Stretching zero-point energy of digermane

Consider the 7 bonds of digermane (SMILES [GeH3][GeH3]), leaving out all other motion: 1 is Ge–Ge (2.443 Å, a = 1.2 Å⁻¹); 2, 3, 4, 5, 6 and 7 are Ge–H (1.544 Å, a = 1.45 Å⁻¹). With Δrᵢ a bond's extension and aᵢ its Morse parameter, let xᵢ = aᵢΔrᵢ ∈ ℝ, pᵢ = −i∂/∂xᵢ and yᵢ = 1 − exp(−xᵢ). Wilson's kinetic matrix and B3LYP/def2-SVP force constants, rounded and without couplings under 0.4%, give symmetric matrices g and f. In cm⁻¹, H = p·gp + y·fy, with

p·gp = 0.657p₁² + 35.6(p₂² + p₃² + p₄² + p₅² + p₆² + p₇²) − 0.28(p₁p₂ + p₁p₃ + p₁p₄ + p₁p₅ + p₁p₆ + p₁p₇) − 0.3(p₂p₃ + p₂p₄ + p₃p₄ + p₅p₆ + p₅p₇ + p₆p₇),
y·fy = 26600y₁² + 31700(y₂² + y₃² + y₄² + y₅² + y₆² + y₇²).

Bound its lowest eigenvalue E. All claims are about this model, not about experiment.

Bounds, including any figure marked "at least", are rounded outwards (lower ones down, upper ones up); within lower bounds, ε and d·η/2 are rounded up, and the bonds' energies down. The percentages below come from the printed numbers.

Uncoupled, each bond would be a Morse oscillator with energy √(gᵢᵢfᵢᵢ) − gᵢᵢ/4, in all 132.0333 + 6·1053.4182 = 6452.5425. Since |2gᵢⱼpᵢpⱼ| ≤ ε(gᵢᵢpᵢ² + gⱼⱼpⱼ²) for ε = |gᵢⱼ|/√(gᵢᵢgⱼⱼ), and likewise for f, paying for the cross terms leaves the shares (0.826, 0.961, 0.961, 0.961, 0.961, 0.961, 0.961) of the gᵢᵢ and (1, 1, 1, 1, 1, 1, 1) of the fᵢᵢ. So E ≥ 120.01 + 6·1032.84 = 6317.05, and with one quantum in bond 1 the next level is at least 6556.26.

Completing a square with any vector field F(x) gives p·gp ≥ div F − F·g⁻¹F. Take F = N(y − η) for a matrix N with diagonal d, so that div F = Σdᵢ(1 − yᵢ), and put η = f⁻¹d/2. What remains is a quadratic form, and

E ≥ tr N − d·η/2 whenever f − Nᵀg⁻¹N ⪰ 0.

For N = diag(99.8, 1051.5, 1051.5, 1051.5, 1051.5, 1051.5, 1051.5) that matrix has the pivots 11400, 579, 514, 384, 518, 393, 27.3, and E ≥ 6408.8 − 52.42. The choice N = √(gf) makes the matrix vanish. Its trace is half the sum of the harmonic frequencies 263.7, 2115.7, 2115.8, 2129.1, 2129.1, 2129.1, 2129.1, which before their rounding is at least 6505.78019. It has d = (131.93, 1062.31, 1062.31, 1062.31, 1062.31, 1062.31, 1062.31) and η = (0.00248, 0.0168, 0.0168, 0.0168, 0.0168, 0.0168, 0.0168), whose unrounded values give d·η/2 ≤ 53.56257.

From above, take the product of exp(−bᵢ(1 − mᵢ)xᵢ + bᵢyᵢ), with b = (201.2, 29.84, 29.84, 29.84, 29.84, 29.84, 29.84) and means ⟨y⟩ = m = (0.00248, 0.0168, 0.0168, 0.0168, 0.0168, 0.0168, 0.0168). Its energy is 3199.302 (kinetic) + 3199.395 (variances) + 53.846 (m·fm). Ritz's method multiplies it by polynomials in y. Each distance below is to the best opposite bound, 6452.218134 or 6452.218138, relative to the anharmonic correction 53.56257.

method | bound | distance | time
N diagonal | ≥ 6356.38 | 179% | 40 ms
N on bonds that meet (31 entries) | ≥ 6452.199 | 0.036% | 40 ms
N full (49 entries) | ≥ 6452.21762 | 0.00097% | 30 ms
degree 0 (1 function) | ≤ 6452.55 | 0.62% | 40 ms
degree 2 (36 functions) | ≤ 6452.2228 | 0.0087% | 50 ms
degree 4 (330 functions) | ≤ 6452.218146 | 2.2×10⁻⁵% | 60 ms
degree 6 (1716 functions) | ≤ 6452.218138 | 7.5×10⁻⁶% | 100 ms

Temple's inequality, with the variance 0.0003906 at degree 6 and the next level's bound 6556.26, gives E ≥ 6452.218134. That beats the full N. So 6452.218134 ≤ E ≤ 6452.218138 for digermane, and the uncoupled value is too high by at least 0.32.

Forcing some entries of N to zero, and maximizing its trace again, shows what the 4 kinds of pair with the largest |NᵢⱼNⱼᵢ| are worth; the loss is the fall in the lower bound. Couplings are relative to the geometric mean of the diagonal, and the correlation of the y's is the Ritz state's.

pairs | bonds | in g | in f | correlation | loss
(1,2) (1,3) (1,4) (1,5) (1,6) (1,7) | Ge–Ge, Ge–H | −0.029 | 0 | −0.009 | 27
(2,3) (2,4) (3,4) (5,6) (5,7) (6,7) | Ge–H, Ge–H | −0.004 | 0 | −0.002 | 26
(2,5) (2,7) (3,5) (3,6) (4,6) (4,7) | Ge–H, Ge–H | 0 | 0 | −5×10⁻⁶ | <0.3
(2,6) (3,7) (4,5) | Ge–H, Ge–H | 0 | 0 | −5×10⁻⁶ | <0.3

For other masses, recalculate the full N, and the Ritz value at degree 6 with b and m adapted to the new g. A deuteron on bond 2 makes g₂₂ = 18.03 and 6150.2512 ≤ E ≤ 6150.2519.

Gaps and ratios use the printed bounds unless stated. Intermediate decimals and uncertified values are each rounded from full precision. The final lower bound is from Temple's inequality.